Hydrogen at the focus of a hard spheroid

Let r₁ and r₂ be the distances from z = −0.5 and z = 0.5 on the axis. An electron is kept to r₁ + r₂ < 2, with ψ = 0 on the boundary and H = −½∇² − 1/r₂, in atomic units. Enclose E, the lowest level with L_z = 0, in the 3D continuum.

Bounds are rounded outwards (lower ones down, upper ones up), as are the least and greatest ratios before they are added. Gaps come from the printed numbers.

Removing the wall gives E ≥ −1/2. The ball of radius 0.5 about the nucleus fits inside, so a local-energy bound in it gives E ≤ 14.75. The ball of radius 1.5 contains the cavity, so a local-energy bound in it gives E ≥ 0.4370.

With ξ, η = (r₁ ± r₂) and ψ = f(ξ)g(η), 2r₁r₂(H − ε)ψ/ψ = α(ξ) + β(η), where
  αf = (1 − ξ²)f″ − 2ξf′ − (½εξ² + ξ)f,
  βg = (η² − 1)g″ + 2ηg′ + (½εη² − η)g.
For positive f and g that vanish at the wall, min α + min β ≥ 0 proves E ≥ ε, and max α + max β ≤ 0 proves E ≤ ε, since (H − ε)ψ/ψ then has one sign (Barta). Put ξ = 1 + t in f and η = 1 − 2t in g, with derivatives in t from now on. When a quotient's numerator and denominator are expanded in t^j(1 − t)^(n − j), it is a weighted mean of the ratios of their coefficients.

At ε = 3.8:
  αf = −(2t + t²)f″ − (2 + 2t)f′ − (2.9 + 4.8t + 1.9t²)f, and a finite α needs f″(1) = −(4/3)f′(1),
  f = (1 − t)(28 − 7t − 4t² + t³) = 28 − 35t + 3t² + 5t³ − t⁴,
  α = (−11.2 + 1.9t + 9.6t³ + 2.8t⁴ − 1.9t⁵)/(28 − 7t − 4t² + t³),
  with ratios −11.2/28 ≈ −0.4000, −54.1/133 ≈ −0.4068, −104.4/248 ≈ −0.4210, −91/227 ≈ −0.4009, −26.4/102 ≈ −0.2588, 1.2/18 ≈ 0.0667.
  βg = −(t − t²)g″ − (1 − 2t)g′ + (0.9 − 5.6t + 7.6t²)g,
  g = 11 + 5t − 13t² − 2t³ + 5t⁴ − t⁵,
  β = (4.9 + 4.9t − 16.1t² + 5t³ + 41.9t⁴ − 74.1t⁵ + 43.6t⁶ − 7.6t⁷)/(11 + 5t − 13t² − 2t³ + 5t⁴ − t⁵),
  with ratios 4.9/11 ≈ 0.4455, 39.2/82 ≈ 0.4780, 116.2/248 ≈ 0.4685, 169.5/393 ≈ 0.4313, 170.4/352 ≈ 0.4841, 97/178 ≈ 0.5449, 24.3/47 ≈ 0.5170, 2.5/5 ≈ 0.5000.
Since −0.421 + 0.431 > 0, E ≥ 3.8.

At ε = 4.1:
  αf = −(2t + t²)f″ − (2 + 2t)f′ − (3.05 + 5.1t + 2.05t²)f,
  f = (1 − t)(32 − 6t − 7t² + 2t³) = 32 − 38t − t² + 9t³ − 2t⁴,
  α = (−21.6 + 15.1t − 9.65t² + 1.9t³ + 4.15t⁴ − 4.1t⁵)/(32 − 6t − 7t² + 2t³),
  with ratios −21.6/32 ≈ −0.6750, −92.9/154 ≈ −0.6032, −165.25/289 ≈ −0.5718, −152.45/265 ≈ −0.5753, −68.6/119 ≈ −0.5765, −14.2/21 ≈ −0.6762.
  βg = −(t − t²)g″ − (1 − 2t)g′ + (1.05 − 6.2t + 8.2t²)g,
  g = 9 + 5t − 12t² − 2t³ + 5t⁴ − t⁵,
  β = (4.45 + 7.45t − 23.8t² + 9.3t³ + 44.25t⁴ − 78.45t⁵ + 47.2t⁶ − 8.2t⁷)/(9 + 5t − 12t² − 2t³ + 5t⁴ − t⁵),
  with ratios 4.45/9 ≈ 0.4944, 38.6/68 ≈ 0.5676, 114.35/207 ≈ 0.5524, 157.8/328 ≈ 0.4811, 148.2/292 ≈ 0.5075, 77.3/146 ≈ 0.5295, 17.1/38 ≈ 0.4500, 2.2/4 ≈ 0.5500.
Since −0.571 + 0.568 < 0, E ≤ 4.1.

Polynomials fitted to flatten α and β do better, and are checked exactly. Numerical solutions guide the fits and each ε. The ranges are taken at ε ≈ E, and gaps are relative to the rise 4.43 above the free level.
degree | range of α | range of β | lower | upper | relative gap | seconds
2 | 1.1 | 0.59 | 2.2 | 6.7 | 1.0 | 0.1
3 | 0.55 | 0.11 | 3.3 | 4.8 | 0.34 | 0.1
4 | 0.012 | 0.024 | 3.895 | 3.956 | 0.014 | 0.09
6 | 2.7e-5 | 4.1e-4 | 3.92850 | 3.92924 | 1.7e-4 | 0.1
8 | 2.6e-8 | 3.7e-6 | 3.9288602 | 3.9288665 | 1.4e-6 | 0.1
11 | 2.6e-11 | 5.9e-10 | 3.9288633283 | 3.9288633294 | 2.5e-10 | 0.2
α and β approach the separation constants −0.4940 and 0.4940 (uncertified).

Varying the wall's ξ:
wall's ξ | lower | upper
1.7 | 7.01260 | 7.01261
2 | 3.92886 | 3.92887
2.4 | 1.99471 | 1.99472
2.8 | 1.03189 | 1.03190